CH₄⁹⁺ as a centred square, lowest π state: a lower bound from the local energy of a combination of Slater functions

An electron moves around these fixed nuclei, with positions (x, y, z) in bohr:
  1: charge 6 at (0, 0, 0)
  2: charge 1 at (0.7, 0, 0)
  3: charge 1 at (0, 0.7, 0)
  4: charge 1 at (−0.7, 0, 0)
  5: charge 1 at (0, −0.7, 0)
E is the lowest level that is odd in z. In atomic units, without the constant repulsion between the nuclei, H = −∇²/2 + V, where V is the sum over the nuclei of −(charge)/(distance from the nucleus). The lowest such state is χ = z times a positive function, as it has no nodes beyond those that its symmetry forces. Since ∇²χ = 0, ∇²(χf) = χΔf, where Δf = ∇²f + 2∇χ·∇f/χ.
A variational calculation with many Gaussians gives E ≈ −8.897 (computed). The task is to prove a lower bound without a basis set.

Terms that are alike share a coefficient, and are written as sums:
  Σ is over all the nuclei
  Σ_A is over nucleus 1
  Σ_B is over nuclei 2, 3, 4 and 5
  Σ_K is over the pairs (1, 2), (1, 3), (1, 4) and (1, 5), 0.70 apart
  Σ_L is over the pairs (2, 3), (2, 5), (3, 4) and (4, 5), 0.99 apart
Inside a sum, a is the electron's distance from the first nucleus and b from the second. So |∇a| = 1 and Δa = 4/a, and c = ∇a·∇b is the cosine of the angle between the directions to the two nuclei. Also r² = x² + y² + z².

For a positive function P, which may have cusps but no kink across a surface, the local energy of φ = χP is
  W = Hφ/φ = V − ΔP/(2P).
For any state ψ of this symmetry, integration by parts gives ⟨ψ|H − W|ψ⟩ = ∫|∇ψ − ψ∇φ/φ|²/2 ≥ 0, so E ≥ inf W (Barta's inequality). If P is a linear combination of fixed functions, W ≥ a given bound is one linear constraint on the coefficients for each point, so the best bound comes from linear programs, and needs no integrals. Only a few constraints are active. Adding a multiple of f to P changes W at the rate ((V − W)f − Δf/2)/P. The sum of these rates, weighted by the active constraints' Lagrange multipliers, is the rate at which the best bound starts to change, so it gives the coefficient's sign. The exception is an f that outgrows P far away, as a negative coefficient would then make P negative. Limits are for ε → 0⁺. Where W diverges, the constraint is that its leading coefficient is not negative, and the rates are those of that coefficient. The rates use the printed coefficients. Multipliers and optimized values are only computed. The multipliers add up to 1, apart from those where W diverges, and negligible ones are left out. “Proved” means that P > 0 and W ≥ the bound were verified for all configurations by interval arithmetic on boxes, with 1/r as a coordinate far away, and with each pole bounded through its coefficient. Proved bounds are rounded down, and the gaps and their percentages come from the bounds and E as printed.

Far away, W tends to −k²/2 if P falls off as exp(−kr), so the bound can only approach E if k ≤ √(−2E) ≈ 4.22. Start with equal orbitals on all the nuclei, P = Σ(exp(−4a)). At a nucleus, W has a pole with coefficient 8/P minus the charge. For one nucleus of each kind:
  nucleus 1: P ≈ 1.243, coefficient 0.436
  nucleus 2: P ≈ 1.103, coefficient 6.253
No pole is negative, and E ≥ −14 is proved, which leaves a gap of 5.1 to the computed E. W is lowest at (0.15, 0.15, 0), 0.21 from nucleus 1, which is constraint (1).

Each new term comes from a scan of simple ones, with exponents and constants sized from the variational calculation. Every candidate in turn is added, with all the coefficients roughly optimized, and is set aside if that fails or makes them very large. One of the rest is picked by how close its bound comes to the computed E, with a penalty for a long formula. The other candidates shown are sampled afterwards, favouring those that gain, but leaving out any that beat it or nearly tie. Pairs of the candidates shown are tried too, though some may be skipped. A pair is kept only if it looks clearly better than those tried that include the term picked and have no tiny coefficient. The search also tries dropping a term that it added earlier. These tries are reported only when they are adopted.

Round 1. About 70 candidates are tried for a term βf, including these:
  f = Σ_K(exp(−3.2a − 0.8b)), Δf = Σ_K((−12.8/a − 3.2/b + 0.64(17 + 8c)) exp(−3.2a − 0.8b)).
  f = Σ_K(b exp(−4a)), Δf = Σ_K((4/b − 16b/a + 16b − 8c) exp(−4a)). It outgrows P far away, so β ≥ 0.
  f = exp(−4√(1 + r²)), Δf = (16r²/(1 + r²) + 4r²/((1 + r²)√(1 + r²)) − 20/√(1 + r²)) exp(−4√(1 + r²)).
  f = Σ_L((a + b)² exp(−2a − 2b)), Δf = Σ_L((8(a + b)/a − 8(a + b)²/a + 8(a + b)/b − 8(a + b)²/b + 4(1 + c) − 16(1 + c)(a + b) + 8(1 + c)(a + b)²) exp(−2a − 2b)). It outgrows P far away, so β ≥ 0.
With all the coefficients optimized again:
  f | rate at (1) | best β | bound
  Σ_K(exp(−3.2a − 0.8b)) | 11 | 18 | −9.20
  Σ_K(b exp(−4a)) | 11 | 1.4 | −11.45
  exp(−4√(1 + r²)) | −0.26 | −4.9 | −12.92
  Σ_L((a + b)² exp(−2a − 2b)) | −11 | no gain (meaning under about 1% of what is left to gain)
Keep Σ_K(exp(−3.2a − 0.8b)), so that P = Σ(exp(−4a)) + β Σ_K(exp(−3.2a − 0.8b)).
With β = 20, E ≥ −9.2 is proved, which leaves a gap of 0.30.
At the optimum, the active constraint is:
  (1) (0.4, 0.4, 0.5), 0.71 from nuclei 2 and 3: multiplier 1

Round 2. About 70 candidates are tried for a term γf, including these:
  f = Σ_L(ab exp(−3a − 3b)), Δf = Σ_L((4a/b + 4b/a − 6a(3 + c) − 6b(3 + c) + 2c + 18ab(1 + c)) exp(−3a − 3b)).
  f = Σ_K(exp(−4a)/(0.5 + b)), Δf = Σ_K((−16/(a(0.5 + b)) + 16/(0.5 + b) − 4/(b(0.5 + b)²) + 8c/(0.5 + b)² + 2/(0.5 + b)³) exp(−4a)).
  f = Σ_K(b exp(−4a)). It outgrows P far away, so γ ≥ 0.
  f = Σ_K(exp(−2a − 2b)/(a + b)), Δf = Σ_K((−8/(a(a + b)) − 8/(b(a + b)) + 8(1 + c)/(a + b) − 4/(a(a + b)²) − 4/(b(a + b)²) + 8(1 + c)/(a + b)² + 4(1 + c)/(a + b)³) exp(−2a − 2b)).
With all the coefficients optimized again:
  f | rate at (1) | best γ | bound
  Σ_L(ab exp(−3a − 3b)) | 0.010 | 14 | −9.148
  Σ_K(exp(−4a)/(0.5 + b)) | −0.048 | −3.0 | −9.038
  Σ_K(b exp(−4a)) | 0.0056 | no gain
  Σ_K(exp(−2a − 2b)/(a + b)) | −0.030 | −0.78 | −9.165
Keep Σ_K(exp(−4a)/(0.5 + b)), so that P = Σ(exp(−4a)) + β Σ_K(exp(−3.2a − 0.8b)) + γ Σ_K(exp(−4a)/(0.5 + b)).
With γ = −3 and β = 21.4, E ≥ −9.038 is proved, which leaves a gap of 0.14.
At the optimum, the active constraints are:
  (1) (0.4, 0.4, 0.4), 0.64 from nuclei 2 and 3: multiplier 1
  (2) (ε, 0, 0), on nucleus 1: the coefficient of 1/ε in W, multiplier 0.34

Round 3. So far k = 4. Try other values in P = Σ(exp(−ka)) + β Σ_K(exp(−0.8ka − 0.2kb)) + γ Σ_K(exp(−ka)/(0.5 + b)), optimizing the coefficients for each:
  k = 3: set aside (meaning that the optimization failed, or made a coefficient far larger)
  k = 3.3: set aside
  k = 3.6: set aside
  k = 3.9: set aside
  k = 4: −9.038
  k = 4.2: −9.306
So k stays at 4.

Round 4. About 70 candidates are tried for a term δf, including these:
  f = Σ_L(b exp(−4a) + a exp(−4b)), Δf = Σ_L((4/b − 16b/a + 16b − 8c) exp(−4a) + (4/a − 16a/b + 16a − 8c) exp(−4b)). It outgrows P far away, so δ ≥ 0.
  f = Σ_L(exp(−2a − 4b) + exp(−4a − 2b)), Δf = Σ_L((−8/a − 16/b + 20 + 16c) exp(−2a − 4b) + (−16/a − 8/b + 20 + 16c) exp(−4a − 2b)).
  f = Σ_K(a exp(−4b)), Δf = Σ_K((4/a − 16a/b + 16a − 8c) exp(−4b)). It outgrows P far away, so δ ≥ 0.
  f = Σ_A(a exp(−6a)), Δf = Σ_A((4/a − 36 + 36a) exp(−6a)).
  f = Σ_A(exp(−10a)), Δf = Σ_A((100 − 40/a) exp(−10a)).
Two more from the sample are left out, because their weighted sums of rates are unreliable.
With all the coefficients optimized again:
  f | rates at (1), (2) | weighted sum | best δ | bound
  Σ_L(b exp(−4a) + a exp(−4b)) | −0.14, −0.051 | −0.16 | no gain
  Σ_L(exp(−2a − 4b) + exp(−4a − 2b)) | 0.041, −0.018 | 0.035 | 1.0 | −9.030
  Σ_K(a exp(−4b)) | −0.048, −0.012 | −0.052 | no gain
  Σ_A(a exp(−6a)) | −0.0014, −0.050 | −0.018 | −5.8 | −8.976
  Σ_A(exp(−10a)) | −0.0059, 0.35 | 0.11 | 0.88 | −8.981
Keep Σ_A(a exp(−6a)), so that P = Σ(exp(−4a)) + β Σ_K(exp(−3.2a − 0.8b)) + γ Σ_K(exp(−4a)/(0.5 + b)) + δ Σ_A(a exp(−6a)).
With δ = −6, γ = −5.6 and β = 28.5, E ≥ −8.977 is proved, which leaves a gap of 0.080.
At the optimum, the active constraints are:
  (1) (0.4, 0.4, 0), 0.50 from nuclei 2 and 3: multiplier 0.79
  (2) (0, 0, 0.4), 0.40 from nucleus 1: multiplier 0.17
  (3) (0, 0, 0.19), 0.19 from nucleus 1: multiplier 0.04

Round 5. About 70 candidates are tried for a term ηf, including these:
  f = Σ_L(exp(−5a − 5b)), Δf = Σ_L((−20/a − 20/b + 50 + 50c) exp(−5a − 5b)).
  f = Σ_A(exp(−4a)/(2 + a)), Δf = Σ_A((−16/(a(2 + a)) + 16/(2 + a) − 4/(a(2 + a)²) + 8/(2 + a)² + 2/(2 + a)³) exp(−4a)).
  f = Σ_B(a³ exp(−4a)), Δf = Σ_B((18a − 40a² + 16a³) exp(−4a)). It outgrows P far away, so η ≥ 0.
  f = Σ_L(exp(−2a − 2b)), Δf = Σ_L((−8/a − 8/b + 8 + 8c) exp(−2a − 2b)).
One more from the sample is left out, because its weighted sum of rates is unreliable.
With all the coefficients optimized again:
  f | rates at (1), (2), (3) | weighted sum | best η | bound
  Σ_L(exp(−5a − 5b)) | 0.025, −0.0016, −0.0029 | 0.019 | 16 | −8.947
  Σ_A(exp(−4a)/(2 + a)) | −0.0075, 0.0079, 0.071 | −0.0017 | −3.0 | −8.974
  Σ_B(a³ exp(−4a)) | −0.063, −0.050, −0.081 | −0.062 | no gain
  Σ_L(exp(−2a − 2b)) | 0.11, −0.072, −0.18 | 0.067 | 0.21 | −8.965
Keep Σ_L(exp(−5a − 5b)), so that P = Σ(exp(−4a)) + β Σ_K(exp(−3.2a − 0.8b)) + γ Σ_K(exp(−4a)/(0.5 + b)) + δ Σ_A(a exp(−6a)) + η Σ_L(exp(−5a − 5b)).
With η = 16, δ = −11, γ = −10.3 and β = 52.7, E ≥ −8.948 is proved, which leaves a gap of 0.051.

So far, P = Σ(exp(−4a)) + 52.7 Σ_K(exp(−3.2a − 0.8b)) − 10.3 Σ_K(exp(−4a)/(0.5 + b)) − 11 Σ_A(a exp(−6a)) + 16 Σ_L(exp(−5a − 5b))
gives E ≥ −8.948. The gap is 0.57% of the binding energy, −E.

The search went further. Those steps are left out, as each gained little or was not proved, but they did lead to a better bound. The best one proved is E ≥ −8.944, which leaves a gap of 0.047, and comes from
  P = Σ(exp(−4a)) + 53.2 Σ_K(exp(−3.2a − 0.8b)) − 11.5 Σ_K(exp(−4a)/(0.5 + b)) − 16 Σ_A(a exp(−6a)) + 17 Σ_L(exp(−5a − 5b)) − 30 exp(−4√(1 + r²)).